First stop band for sound in a laminate of four layers

Longitudinal waves cross an infinite laminate of period 1, obeying −(p u′)′ = λ w u with λ = (2πν)². Its layers have thicknesses d = 0.1, 0.7, 0.1 and 0.1, moduli p = 10, 50, 5 and 2, and densities w = 8, 1.5, 8 and 5. Bound the frequencies ν₁ and ν₂ at the edges of the first gap.

Bounds are rounded outwards (lower ones down, upper ones up). Percentages come from the printed numbers, and those after “at least” are rounded down.

The edges are the two lowest antiperiodic eigenvalues λⱼ = 1/xⱼ, and by Hadamard's theorem the period's transfer matrix has (2 + tr T)/4 = Π(1 − λxⱼ). A layer with r = d/p, m = wd and φ² = λrm multiplies (u, pu′) by [[cos φ, r sin φ/φ], [−λm sin φ/φ, cos φ]]. The running product T is a power series with exact rational coefficients, shown here cut short and rounded:

through layer | r | m | T₁₁ | T₁₂ | T₂₁ | T₂₂
1 | 0.01 | 0.8 | 1 − 0.004λ + 2.6667×10⁻⁶λ² | 0.01 − 1.3333×10⁻⁵λ | −0.8λ + 0.0010667λ² | 1 − 0.004λ + 2.6667×10⁻⁶λ²
2 | 0.014 | 1.05 | 1 − 0.02255λ + 8.3444×10⁻⁵λ² | 0.024 − 0.00017713λ | −1.85λ + 0.013719λ² | 1 − 0.02185λ + 8.0795×10⁻⁵λ²
3 | 0.02 | 0.8 | 1 − 0.06755λ + 0.00064756λ² | 0.044 − 0.00085947λ | −2.65λ + 0.0486925λ² | 1 − 0.04905λ + 0.00045917λ²
4 | 0.05 | 0.5 | 1 − 0.21255λ + 0.0045047λ² | 0.094 − 0.0040703λ | −3.15λ + 0.11768λ² | 1 − 0.08355λ + 0.0016197λ²

The full, unrounded product has
(2 + tr T)/4 ≈ 1 − 0.074025 λ + 0.00153111 λ² − 1.25297×10⁻⁵ λ³ + 5.48899×10⁻⁸ λ⁴ − 1.49618×10⁻¹⁰ λ⁵ + …

The xⱼ are the Green's operator's eigenvalues, all positive, and Newton's identities give its traces sₙ = Σ xⱼⁿ:
s₁ = Σr Σm/4 = 0.094×3.15/4 = 0.074025
s₂ ≈ 0.074025 s₁ − 0.00153111 × 2 ≈ 0.00241748
s₃ ≈ 0.074025 s₂ − 0.00153111 s₁ + 1.25297×10⁻⁵ × 3 ≈ 0.000103203
s₄ ≈ 0.074025 s₃ − 0.00153111 s₂ + 1.25297×10⁻⁵ s₁ − 5.48899×10⁻⁸ × 4 ≈ 4.64613×10⁻⁶
s₅ ≈ 0.074025 s₄ − 0.00153111 s₃ + 1.25297×10⁻⁵ s₂ − 5.48899×10⁻⁸ s₁ + 1.49618×10⁻¹⁰ × 5 ≈ 2.12890×10⁻⁷

Since x₁ ≤ s₁, ν₁ ≥ 0.584 (Lyapunov, Krein). The ratio sₙ/sₙ₋₁ bounds x₁ from below, being a weighted mean of the xⱼ. Likewise the roots of (s₃ − xs₂)(s₅ − xs₄) = (s₄ − xs₃)² are Ritz values, and bound x₁ and x₂ from below. From these s₂ to s₅, x² − 0.060514x + 0.00066148 ≈ 0, so x₁ ≥ 0.046194 and x₂ ≥ 0.0143. Each leaves less of s₅ for the other: x₁⁵ + x₂⁵ ≤ s₅, with x₂ ≤ x₁, gives x₁ ≤ 0.046280 and x₂ ≤ 0.0192. The exact traces confirm all four. Without rounding, in terms of ν = 1/(2π√x), and ending at other traces, against a true gap of about 0.51435 (uncertified, from the roots of 2 + tr T):

last trace | ν₁ | ν₂ | share of the gap proved
1 | ≥ 0.584 | ≥ 0.827 | none
2 | [0.717, 0.881] | ≥ 0.853 | none
3 | [0.734, 0.771] | ≥ 0.928 | 30.5%
4 | [0.7386, 0.7463] | [1.01, 1.89] | 51.3%
5 | [0.73982, 0.74050] | [1.15, 1.34] | 79.6%
6 | [0.739977, 0.740021] | [1.228, 1.267] | 94.9%
7 | [0.7399885, 0.7399912] | [1.2494, 1.2564] | 99.0%
8 | [0.7399892, 0.7399895] | [1.2534, 1.2547] | 99.8%
9 | [0.7399892, 0.7399894] | [1.25418, 1.25440] | 99.97%

Nine traces take 17 ms and forbid 0.7399894 < ν < 1.25418, a band 52% as wide as its central frequency. By their upper bounds, the two edges supply at least 62% and 21% of s₁, and 95% and 4.0% of s₃. The travel time is Σ√(rm) ≈ 0.0894 + 0.121 + 0.126 + 0.158, so Bragg's condition gives ν ≈ 1.01, inside the gap.